Choosing moments to bound the energy of a six-site cluster with seven bonds in the Hubbard model

The six sites have one orbital each, and the seven bonds are 1–2, 3–4, 5–6, 1–3, 1–4, 1–5 and 1–6. The Hamiltonian is H = −t Σ hᵢⱼ + U Σ nᵢ↑nᵢ↓, where hᵢⱼ = Σσ (c†ᵢσ cⱼσ + h.c.) hops along a bond. Here t = −1 and U = 4, so energies are in units of |t|.

E₀ is the lowest energy of this finite lattice model with four electrons. Which of 12 families of constraints raise a lower bound on it most cheaply?

Bounds are rounded outwards (lower ones down, upper ones up). Unless stated otherwise, gaps and percentages come from the printed numbers.

The one-electron levels are −1.903, −1 (twice), 0.194, 1 and 2.709, so four free electrons leave an open shell, with two in the two orbitals at −1, at a total of −5.81. With the interaction, the best determinant found, with Sᶻ = 1, gives E₀ ≤ −4.2485, and a numerical eigenvector of spin 0 over 225 determinants gives E₀ ≤ −4.5974. Their difference, 0.3489, serves as the correlation energy.

A ground state makes the matrix ⟨A†B⟩ positive semidefinite for A, B in any list of operators, and has ⟨A†(Σnᵢ − 4)⟩ = 0, so the least ⟨H⟩ under these conditions is a lower bound. The first list has 1, cᵢσ, nᵢ, nᵢ↑nᵢ↓, cᵢ↑cᵢ↓, the spins Sᵢ and their adjoints. Averaging over spin rotations and the eight permutations of the sites that preserve H leaves 39 unknown moments, and the bound is −5.7633. No state has the optimal moments found. They make site 1 empty, single and double with probabilities p₀ = 0.000, p₁ = 1.000 and p₂ = 0.000, for which Cauchy–Schwarz limits √(⟨h₁₂⟩² + ⟨h₁₃⟩² + ⟨h₁₄⟩² + ⟨h₁₅⟩² + ⟨h₁₆⟩²) to √(8p₁)(√p₀ + √p₂) = 0.00, yet they have √(1.265² + 0.775² + 0.775² + 0.775² + 0.775²) = 2.00.

At site 1 the equations of motion are
  [c₁↑, H] = c₂↑ + c₃↑ + c₄↑ + c₅↑ + c₆↑ + 4n₁↓c₁↑,
  [n₁↓c₁↑, H] = 4n₁↓c₁↑ + (n₁↓c₂↑ − S⁻₁c₂↓ + c†₂↓c₁↑c₁↓) + (n₁↓c₃↑ − S⁻₁c₃↓ + c†₃↓c₁↑c₁↓) + (n₁↓c₄↑ − S⁻₁c₄↓ + c†₄↓c₁↑c₁↓) + (n₁↓c₅↑ − S⁻₁c₅↓ + c†₅↓c₁↑c₁↓) + (n₁↓c₆↑ − S⁻₁c₆↓ + c†₆↓c₁↑c₁↓).
They suggest some of these 12 candidates, each taken together with adjoints, spin-rotated images and i ↔ j:
- Hubbard operators: nᵢ↓cᵢ↑ on the 6 sites
- bond hops: c†ᵢσ cⱼσ′ on the 7 bonds
- bond pairs: cᵢσ cⱼσ′ on the 7 bonds
- spin-dressed electrons: Sᶻᵢcⱼ↑ + S⁻ᵢcⱼ↓ on the 7 bonds
- charge-dressed electrons: nᵢcⱼ↑ on the 7 bonds
- pair-dressed holes: c†ⱼ↓cᵢ↑cᵢ↓ on the 7 bonds
- spin-3/2 operators: S⁺ᵢcⱼ↓ on the 7 bonds
- electron triples: cᵢ↑cᵢ↓cⱼ↑ on the 7 bonds
- distant spin dressings: Sᶻᵢcₖ↑ + S⁻ᵢcₖ↓ on the 8 pairs i, k two bonds apart
- distant pairs: cᵢσ cₖσ′ on the 8 pairs i, k two bonds apart
- three-site operators: the spin-½ parts of c†cc, one factor per site, on the 10 connected triples
- four-site density matrices: ρ ⪰ 0 on the 10 connected sets of four

Each round tries every candidate left. The table gives the share of the remaining gap that it closes, and in brackets the moments that it adds. Of those that close at least 2% and a third of the round's largest share, the best per added moment is kept. A row ends when its family is kept. We stop after six rounds. Figures for sets whose bounds aren't printed use unrounded values.

candidate | round 1 | round 2 | round 3 | round 4 | round 5 | round 6
Hubbard operators | 47% (13)
bond hops | 74% (40) | 67% (35) | 26% (26) | 6% (19) | 12% (17) | 8% (17)
bond pairs | 18% (23) | 7% (18) | 14% (14) | 34% (10)
spin-dressed electrons | 0% (36) | 83% (36)
charge-dressed electrons | 42% (35) | 69% (35) | 72% (43)
pair-dressed holes | 36% (31) | 9% (37) | 62% (45) | 89% (53) | 85% (48) | 80% (38)
spin-3/2 operators | 0% (32) | 0% (26) | 6% (5) | 14% (5) | 14% (5) | 25% (5)
electron triples | 0% (34) | 0% (28) | 16% (24) | 56% (20) | 34% (15)
distant spin dressings | 0% (33) | 8% (35) | 56% (51) | 60% (61) | 47% (61) | 52% (61)
distant pairs | 0% (21) | <0.1% (18) | 0% (18) | 0% (18) | 6% (26) | 12% (26)
three-site operators | 0% (141) | 24% (175) | 66% (198) | 94% (181) | 91% (171) | 97% (159)
four-site density matrices | 99% (1275) | 99% (1262) | 99.8% (1227) | 99.9% (1186) | 99.9% (1177) | 99.9% (1163)

round | added | moments | largest block | seconds for the kept set | E₀ ≥ | gap/correlation energy
1 | Hubbard operators | 52 | 6 | 0.03 | −5.2111 | 176%
2 | spin-dressed electrons | 88 | 11 | 0.07 | −4.7003 | 29%
3 | charge-dressed electrons | 131 | 15 | 0.07 | −4.6261 | 8.2%
4 | bond pairs | 141 | 15 | 0.09 | −4.6163 | 5.4%
5 | electron triples | 156 | 15 | 0.1 | −4.6099 | 3.6%
6 | pair-dressed holes | 194 | 20 | 0.2 | −4.5999 | 0.72%

The spin-dressed electrons work together with the Hubbard operators: they raise the bound by under 0.001 in round 1, but by 0.5108 in round 2. Once the spin-dressed electrons are in, the gain from four-site density matrices falls from 0.605 to 0.103. Leaving one family out of the final set multiplies its gap by 5.5 (Hubbard operators), 12 (spin-dressed electrons), 6.7 (charge-dressed electrons), 1.04 (bond pairs), 1.15 (electron triples) and 5.0 (pair-dressed holes).

Here are some uncertified moments of the optima found, beside the symmetry-averaged trial state's. Spin correlations are left out where the energy needn't fix them yet.

moment | round 1 | round 2 | round 6 | trial state
⟨n₁⟩ | 0.746 | 0.818 | 0.845 | 0.847
⟨n₂⟩ | 0.383 | 0.516 | 0.542 | 0.534
⟨n₃⟩ | 0.718 | 0.666 | 0.653 | 0.655
⟨n₁↑n₁↓⟩ | 0.015 | 0.101 | 0.114 | 0.116
⟨n₂↑n₂↓⟩ | 0.005 | 0.012 | 0.015 | 0.015
⟨n₃↑n₃↓⟩ | 0.002 | 0.007 | 0.008 | 0.008
⟨h₁₂⟩ | −1.047 | −1.177 | −1.200 | −1.206
⟨h₁₃⟩ | −0.562 | −0.650 | −0.662 | −0.664
⟨h₃₄⟩ | −1.012 | −0.741 | −0.695 | −0.691
⟨S₁·S₂⟩ | – | −0.211 | −0.242 | −0.240
⟨S₁·S₃⟩ | – | −0.062 | −0.051 | −0.055
⟨S₃·S₄⟩ | – | 0.054 | 0.070 | 0.072

The mean occupations per one-electron orbital, each rounded on its own, are:

level | round 1 | round 2 | round 6 | trial state
−1.903 | 1.522 | 1.765 | 1.803 | 1.811
−1.000 | 1.224 | 1.037 | 1.001 | 1.000
0.194 | 0.023 | 0.075 | 0.087 | 0.075
1.000 | 0.000 | 0.041 | 0.065 | 0.072
2.709 | 0.008 | 0.044 | 0.043 | 0.043

With the multipliers checked in interval arithmetic, the families kept give −4.5999 ≤ E₀ ≤ −4.5974. For other values of U, here is the bracket with the first list and Hubbard operators, and the share of it that one more family closes.

U | −8 | −2 | 1 | 2 | 8 | 16
E₀ ≤ | −17.828 | −8.146 | −5.364 | −5.031 | −4.202 | −3.972
E₀ ≥ | −18.377 | −8.480 | −5.480 | −5.297 | −5.156 | −5.126
bond hops | 27% | 50% | 73% | 65% | 62% | 58%
bond pairs | 0% | 0% | 14% | 6% | 6% | 5%
spin-dressed electrons | 36% | 62% | 87% | 84% | 85% | 87%
charge-dressed electrons | 83% | 69% | 58% | 59% | 75% | 78%
pair-dressed holes | 40% | 36% | 63% | 25% | 6% | 3%
spin-3/2 operators | 0% | 0% | 0% | 0% | 0% | 0%
electron triples | 0% | 0% | 0% | 0% | 0% | 0%
distant spin dressings | 1% | 0.2% | 28% | 12% | 7% | 6%
distant pairs | 0% | 0% | 2% | 0.4% | 0.3% | 0.2%
three-site operators | 14% | 19% | 42% | 34% | 20% | 19%
four-site density matrices | 96% | 95% | 99% | 99% | 98% | 99%